Freezing one spin at a time: a lower bound for the cyclononatetraenyl anion in the Hubbard model

The neutral parent is C₉H₉, with the SMILES [CH]1C=CC=CC=CC=C1. Its nine carbons, numbered in that order, have one π orbital each, and the nine bonds are 1–2–…–9 and 1–9. The Hamiltonian is H = −t Σ hᵢⱼ + U Σ nᵢ↑nᵢ↓, where hᵢⱼ = Σσ (c†ᵢσ cⱼσ + h.c.) hops along a bond. Here t = 1 and U = 1, so energies are in units of t.

We bound E₀, the lowest energy of this finite lattice model with 10 π electrons, from below using only 9×9 matrices.

Bounds are rounded outwards (lower ones down, upper ones up), unless marked “about”. Gaps and percentages come from the printed numbers.

The Hückel levels are −2, −1.532 (twice), −0.347 (twice), 1 (twice) and 1.879 (twice), so 10 free electrons close a shell below a gap of 1.347. Minimizing the one-body part and the interaction separately gives about −10.52. From above, the best determinant found gives −8.7397 and a Lanczos vector of spin 0 over 15,876 determinants gives E₀ ≤ −8.8830, a correlation energy of 0.1433.

Every multiplet has a state with five electrons of each spin. Write H = H↑ + H↓, where H↑ has the up spins' one-body terms and half of the interaction. The down electrons don't move in H↑ (a Falicov–Kimball model), so its minimum is found by freezing them on five atoms, raising those by 0.5, and filling the lowest five levels. H↓ has the same minimum. There are 126 patterns, in 10 symmetry classes, and all were bounded in interval arithmetic in <0.01 s. A bond is cut if just one of its ends holds a frozen electron.

frozen on | equivalent patterns | bonds cut | moving electrons there | energy ≥
{1, 2, 4, 6, 8} | 9 | 8 | 2.42 | −4.4623
{1, 2, 3, 5, 7} | 18 | 6 | 2.45 | −4.4500
{1, 3, 4, 5, 7} | 9 | 6 | 2.46 | −4.4487
{1, 2, 4, 6, 7} | 9 | 6 | 2.51 | −4.4373
{1, 2, 4, 5, 7} | 18 | 6 | 2.51 | −4.4361
{1, 2, 3, 4, 6} | 18 | 4 | 2.54 | −4.4316
{1, 2, 3, 5, 6} | 18 | 4 | 2.55 | −4.4285
{1, 2, 3, 4, 7} | 9 | 4 | 2.54 | −4.4282
{1, 2, 3, 6, 7} | 9 | 4 | 2.55 | −4.4264
{1, 2, 3, 4, 5} | 9 | 2 | 2.57 | −4.4217

With {1, 2, 4, 6, 8} frozen, the filled levels are −1.742, −1.311, −1.241, −0.255 and 0.086, and the next is 1.253. No pattern cuts more than its eight bonds. Before rounding, the filled levels add up to the table's first energy, so E₀ ≥ 2×(−4.4623) = −8.9246. That closes 97% of the distance from −10.52 to the upper bound and leaves 29% of the correlation energy. A term Σ wᵢ(nᵢ↑ − nᵢ↓) can be moved from one half to the other, but all atoms are equivalent and the bound is concave in w, so that gains nothing. For other U and electron numbers N the same steps give:

U | N | a lowest pattern at w = 0 | bonds cut | E₀ ≥ | E₀ ≤ (determinant)
−4 | 10 | {1, 2, 4, 6, 8} | 8 | −25.707 | −23.845
0.5 | 10 | {1, 2, 4, 6, 8} | 8 | −10.176 | −10.128
2 | 10 | {1, 2, 4, 6, 8} | 8 | −6.665 | −5.961
4 | 10 | {1, 3, 4, 5, 7} | 6 | −2.915 | −1.062
8 | 10 | {1, 3, 4, 5, 7} | 6 | 2.702 | 4.891
16 | 10 | {1, 3, 4, 5, 7} | 6 | 11.841 | 13.632
1 | 8 | {1, 3, 5, 7} | 8 | −9.496 | −9.156
1 | 12 | {1, 2, 4, 5, 7, 8} | 6 | −5.929 | −5.628